A moment hierarchy for Cu₁₄Mn₇ as a ring of 7 linked triangles

Sites 1, 3, 4, 6, 7, 9, 10, 12, 13, 15, 16, 18, 19, 21 are Cu²⁺ (s = 1/2); sites 2, 5, 8, 11, 14, 17, 20 are Mn²⁺ (s = 5/2). H = Σ J Sᵢ·Sⱼ over 28 bonds (model values, cm⁻¹):
J = 100 on 1–21, 3–4, 6–7, 9–10, 12–13, 15–16, 18–19
J = −20 on 1–3, 4–6, 7–9, 10–12, 13–15, 16–18, 19–21
J = 10 on 1–2, 2–3, 4–5, 5–6, 7–8, 8–9, 10–11, 11–12, 13–14, 14–15, 16–17, 17–18, 19–20, 20–21
It has 4.6×10⁹ states and 14 site symmetries. Enclose its ground-state energy E₀.

Bounds are rounded outwards (lower ones down, upper ones up). Gaps and percentages come from the printed bounds.

Luttinger–Tisza. As a matrix, J + diag(μ) ⪰ 0 for μ = 152 on {1,3,4,6,7,9,10,12,13,15,16,18,19,21} and 6 on {2,5,8,11,14,17,20}. Then H + ½Σ μSᵢ² is a sum of squares, and E₀ ≥ −½Σ μ s(s+1) = −½(14×152×0.75 + 7×6×8.75) ≥ −981.75. With s² instead, unentangled states have ⟨H⟩ ≥ −397.25.

Or split H into solvable pieces and their symmetry images, and add up the minima. S(A) sums the spins on the sites A:
  10 S₁·S(2,21) ≥ −10×(1/2)×(3 + 1) = −20 [14 images]
  −20 S₁·S₃ ≥ −20×(1/2)×(1/2) = −5; likewise S₄·S₆, S₇·S₉, S₁₀·S₁₂, S₁₃·S₁₅, S₁₆·S₁₈ and S₁₉·S₂₁
  80 S₁·S₂₁ ≥ −80×(1/2)×(1/2 + 1) = −60; likewise S₃·S₄, S₆·S₇, S₉·S₁₀, S₁₂·S₁₃, S₁₅·S₁₆ and S₁₈·S₁₉
Pairs in several pieces get their full J: 80 + 2×10 = 100 on 1–21 (and pairs equivalent by symmetry). So E₀ ≥ −14×20 − 7×5 − 7×60 = −735. Luttinger–Tisza's optimum would make 10 S₁·S(2,21) ≈ −33, below its minimum.

Matrix-product states of spin 1/2 keeping 10, 30, 100 and 300 multiplets (12 s) certify E₀ ≤ −589.66, −590.72, −590.83 and −590.83. From below, minimize ⟨H⟩ over moments that obey ⟨O†O⟩ ≥ 0 for O in a growing span of operators, and two commutator conditions that any ground state meets. Quadratics are Sᵢ·Sⱼ, Sᵢ×Sⱼ and the symmetric traceless tensors SᵢᵃSⱼᵇ (also with i = j). Gaps are relative to the best trial energy, −590.83:
  the identity and the 21 spins, which is Luttinger–Tisza with the best μ (20 moments, <0.1 s): E₀ ≥ −974.41, gap 65%
  + quadratics on the 28 bonds (127 moments, 0.1 s): E₀ ≥ −597.50, gap 1.1%
  + quadratics on 56 pairs within distance 2 (345 moments, 0.4 s): E₀ ≥ −596.00, gap 0.88%
  + quadratics on all 210 pairs (1473 moments, 13 s): E₀ ≥ −591.97, gap 0.19%
  + ⟨[H, Sᵢ·Sⱼ×Sₖ]⟩ = 0 (1473 moments, 13 s): E₀ ≥ −591.84, gap 0.17%
  + ⟨[O†, [H, O]]⟩ ≥ 0 (1473 moments, 36 s): E₀ ≥ −591.72, gap 0.15%
  + Sᵢ(Sⱼ·Sₖ) and Sᵢ·Sⱼ×Sₖ on connected sites (2089 moments, 46 s): E₀ ≥ −591.31, gap 0.081%
So −28.158 ≤ E₀/21 ≤ −28.134. Entanglement gains at least −397.25 + 590.83 = 193.58 cm⁻¹, and the enclosure's width, 0.48, is 0.25% of that.

The quadratics gain 382.44 in reaching −591.97. That bound falls to −594.04 (under 1% of the gain lost) without Sᵢ·Sⱼ, falls to −595.18 (under 1% of the gain lost) without Sᵢ×Sⱼ and falls to −592.00 (under 1% of the gain lost) without the tensors.

Uncertified mean ⟨Sᵢ·Sⱼ⟩ in the last relaxation (trial state in brackets), for 119 of the 210 pairs:
  distance 1: −0.87 (−0.86) on 14 pairs like 1–2, 0.09 (0.09) on 7 pairs like 1–3, −0.65 (−0.65) on 7 pairs like 1–21
  distance 2: −0.09 (−0.09) on 14 pairs like 1–4, 0.76 (0.76) on 14 pairs like 1–20
  distance 3: 0.55 (0.54) on 14 pairs like 1–5, −0.05 (−0.04) on 7 pairs like 1–6
  distance 4: 0.04 (0.04) on 14 pairs like 1–7
  distance 5: −0.28 (−0.27) on 14 pairs like 1–8
  distance 6: −0.01 (−0.01) on 14 pairs like 1–10
The pieces' gap of 24% arises as the trial state's unrounded correlations give 10 S₁·S(2,21) ≈ −15.1 against −20, −20 S₁·S₃ ≈ −1.8 against −5 and 80 S₁·S₂₁ ≈ −52.3 against −60.

With ⟨H⟩ at most the trial energy, quadratics and commutators certify that in any ground state ⟨Sᵢ·Sⱼ⟩, averaged over the 7 pairs like 1–3, is in [0.08, 0.1], out of [−0.75, 0.25]. Likewise S(S+1) ≤ 7.1, so the total spin is at most 3/2.